Ternary alloy on the triangular lattice: how to share the energy among clusters

The infinite triangular lattice consists of the integer points (x, y), with metric R² = x² + xy + y². Each site holds an atom X, Y or Z. An X or Y has the energy −μ, and a pair of them has V, labelled by its symmetry class and species. Z has no energy.

class | R² | example | pairs per site
1 | 1 | (0,0) to (1,0) | 3
3 | 4 | (0,0) to (2,0) | 3

Bound the ground-state energy per site, E₀, for (V₁_XX, V₁_YY, V₁_XY, V₃_XX, V₃_YY, V₃_XY, μ_X, μ_Y) = (10, 9, 1, 2, 2, −1, 5, 17), (8, 5, 2, 1, 3, 2, 10, 10) and (6, 6, 2, −5, −1, 5, 8, 11).

With θ and P the fractions of sites and of ordered pairs that hold those species, the energy per site is E = 3V₁_XX P₁_XX + 3V₁_YY P₁_YY + 6V₁_XY P₁_XY + 3V₃_XX P₃_XX + 3V₃_YY P₃_YY + 6V₃_XY P₃_XY − μ_X θ_X − μ_Y θ_Y. If a cluster's energy ε averages to E over its symmetry images, then E₀ ≥ min ε. Equal shares divide each coefficient by the number of such terms in the cluster. Optimized shares, from a linear program, move weight between terms that are congruent under the lattice's symmetries. Consistent marginals also allow differences of congruent products that are not in H, which average to zero too. Every bound is checked exactly on all states. The clusters need not be nested, and a site's letter also stands for its value.

sites | cluster | terms in θ_X, θ_Y, P₁_XX, P₁_YY, P₁_XY, P₃_XX, P₃_YY, P₃_XY | states up to symmetry
3 | a (0,0), b (1,0), c (2,0) | 3, 3, 2, 2, 4, 1, 1, 2 | 18
6 | a (1,0), b (2,0), c (0,1), d (2,1), e (0,2), f (1,2) | 6, 6, 6, 6, 12, 3, 3, 6 | 92
7 | a (1,0), b (2,0), c (0,1), d (1,1), e (2,1), f (0,2), g (1,2) | 7, 7, 12, 12, 24, 3, 3, 6 | 276

The 3-site cluster can be checked by hand. The table below lists its states up to symmetry, with their sums of the terms in θ_X, θ_Y, P₁_XX, P₁_YY, P₁_XY, P₃_XX, P₃_YY, P₃_XY, and their energies.
For (10, 9, 1, 2, 2, −1, 5, 17), equal shares for (θ_X, θ_Y, P₁_XX, P₁_YY, P₁_XY, P₃_XX, P₃_YY, P₃_XY) are (−5/3, −17/3, 15, 27/2, 3/2, 6, 6, −3), which gives ε₁ ≥ −31/3. Adding (13/6)(aˣ + cˣ) − (13/3)bˣ + (5/6)(aʸ + cʸ) − (5/3)bʸ + 2(aʸbˣ + bˣcʸ) − 2(aˣbʸ + bʸcˣ) (aˣ is 1 if a holds X, and otherwise 0), which averages to 0, gives ε₁′ ≥ −22/3.
For (8, 5, 2, 1, 3, 2, 10, 10), equal shares are (−10/3, −10/3, 12, 15/2, 3, 3, 9, 6), which gives ε₂ ≥ −11/3. Adding (1/21)(aˣ + cˣ) − (2/21)bˣ − (5/21)(aʸ + cʸ) + (10/21)bʸ + (3/7)(aʸbˣ + bˣcʸ) − (3/7)(aˣbʸ + bʸcˣ), which averages to 0, gives ε₂′ ≥ −25/7.
For (6, 6, 2, −5, −1, 5, 8, 11), equal shares are (−8/3, −11/3, 9, 9, 3, −15, −3, 15), which gives ε₃ ≥ −61/3. Adding (47/12)(aˣ + cˣ) − (47/6)bˣ + (7/6)(aʸbˣ + bˣcʸ) − (7/6)(aˣbʸ + bʸcˣ), which averages to 0, gives ε₃′ ≥ −25/2.

abc | sums of its terms | 6ε₁ | 6ε₁′ | 6ε₂ | 14ε₂′ | 3ε₃ | 12ε₃′
ZZZ | 0, 0, 0, 0, 0, 0, 0, 0 | 0 | 0 | 0 | 0 | 0 | 0
ZZX | 1, 0, 0, 0, 0, 0, 0, 0 | −10 | 3 | −20 | −46 | −8 | 15
ZZY | 0, 1, 0, 0, 0, 0, 0, 0 | −34 | −29 | −20 | −50 | −11 | −44
ZXZ | 1, 0, 0, 0, 0, 0, 0, 0 | −10 | −36 | −20 | −48 | −8 | −126
ZXX | 2, 0, 1, 0, 0, 0, 0, 0 | 70 | 57 | 32 | 74 | 11 | −3
ZXY | 1, 1, 0, 0, 1, 0, 0, 0 | −35 | −44 | −22 | −50 | −10 | −120
ZYZ | 0, 1, 0, 0, 0, 0, 0, 0 | −34 | −44 | −20 | −40 | −11 | −44
ZYX | 1, 1, 0, 0, 1, 0, 0, 0 | −35 | −44 | −22 | −50 | −10 | −7
ZYY | 0, 2, 0, 1, 0, 0, 0, 0 | 13 | 8 | 5 | 15 | 5 | 20
XZX | 2, 0, 0, 0, 0, 1, 0, 0 | 16 | 42 | −22 | −50 | −61 | −150
XZY | 1, 1, 0, 0, 0, 0, 0, 1 | −62 | −44 | −4 | −12 | 26 | 151
XXX | 3, 0, 2, 0, 0, 1, 0, 0 | 186 | 186 | 102 | 238 | −15 | −60
XXY | 2, 1, 1, 0, 1, 0, 0, 1 | 27 | 31 | 66 | 156 | 54 | 183
XYX | 2, 1, 0, 0, 2, 1, 0, 0 | 0 | −8 | −6 | −18 | −54 | −150
XYY | 1, 2, 0, 1, 1, 0, 0, 1 | −6 | −10 | 39 | 89 | 51 | 237
YZY | 0, 2, 0, 0, 0, 0, 1, 0 | −32 | −22 | 14 | 26 | −31 | −124
YXY | 1, 2, 0, 0, 2, 0, 1, 0 | −24 | −16 | 30 | 74 | −21 | −150
YYY | 0, 3, 0, 2, 0, 0, 1, 0 | 96 | 96 | 84 | 196 | 12 | 48

For (10, 9, 1, 2, 2, −1, 5, 17), take species Y where x − y ≡ 0 mod 3; species X for 2; otherwise species Z (3-site √3×√3 cell). Its moments (θ_X, θ_Y, P₁_XX, P₁_YY, P₁_XY, P₃_XX, P₃_YY, P₃_XY) are (1/3, 1/3, 0, 0, 1/6, 0, 0, 1/6), so E₀ ≤ −22/3. The table gives a lowest state of each cluster under equal shares, and its lower bounds. Gaps, in brackets, are relative to the ordering energy (a uniformly random configuration’s energy minus this one’s), 1/3 + 22/3 = 23/3. Consistent marginals gain nothing over optimized shares on these clusters. An entry “same” repeats the bound to its left.

sites | lowest state | equal | optimized
3 | XZY | −31/3 (39%) | −22/3
6 | XYYXXY | −11 (48%) | same
7 | XYYZXXY | −153/14 (47%) | −22/3

So E₀ = −22/3. On 3 sites equal shares pick XZY, which, averaged over the cluster's symmetries, gives ⟨bˣ⟩ = 0 but ⟨aˣ⟩ = 1/2, although these are congruent.

For (8, 5, 2, 1, 3, 2, 10, 10), take species X at (0,0), (2,0); species Y at (0,1), (3,1), (1,2); otherwise species Z, with periods (2,2), (−2,4) (12-site 2√3×2√3 cell). Its moments are (1/6, 1/4, 0, 0, 1/24, 1/12, 0, 0), so E₀ ≤ −41/12. Gaps, in brackets, are relative to the ordering energy, 5/3 + 41/12 = 61/12.

sites | lowest state | equal | optimized | marginals
3 | ZXY | −11/3 (4.9%) | −25/7 (3.0%) | same
6 | ZXXZZX | −5 (31%) | same | same
7 | ZXXZZZX | −30/7 (17%) | −7/2 (1.6%) | −45/13 (0.88%)

So −45/13 ≤ E₀ ≤ −41/12. On 3 sites equal shares pick ZXY, which gives ⟨aˣbʸ⟩ = 0 but ⟨aʸbˣ⟩ = 1/2. On 7 sites optimized shares still allow ZZZXZZZ (1/12), ZZZYZZX (1/8), ZXXYZZX (1/8), ZXYZZXY (1/2) and ZYYXZZY (1/6), which give ⟨aˣdʸeˣ⟩ = 1/16 but ⟨aʸbˣcˣ⟩ = 0.

For (6, 6, 2, −5, −1, 5, 8, 11), take species Y at (0,0); species Z at (1,0); otherwise species X, with periods (2,0), (0,2) (4-site 2×2 cell). Its moments are (1/2, 1/4, 1/6, 0, 1/6, 1/2, 1/4, 0), so E₀ ≤ −10. Gaps, in brackets, are relative to the ordering energy, 1/3 + 10 = 31/3. Consistent marginals gain nothing over optimized shares on these clusters.

sites | lowest state | equal | optimized
3 | XZX | −61/3 (100%) | −25/2 (24%)
6 | ZXYYXZ | −31/3 (3.2%) | same
7 | XXYZYXX | −96/7 (36%) | −10

So E₀ = −10.

The linear programs for the two largest clusters took 0.04 s on 6 sites and 0.1 s on 7 sites.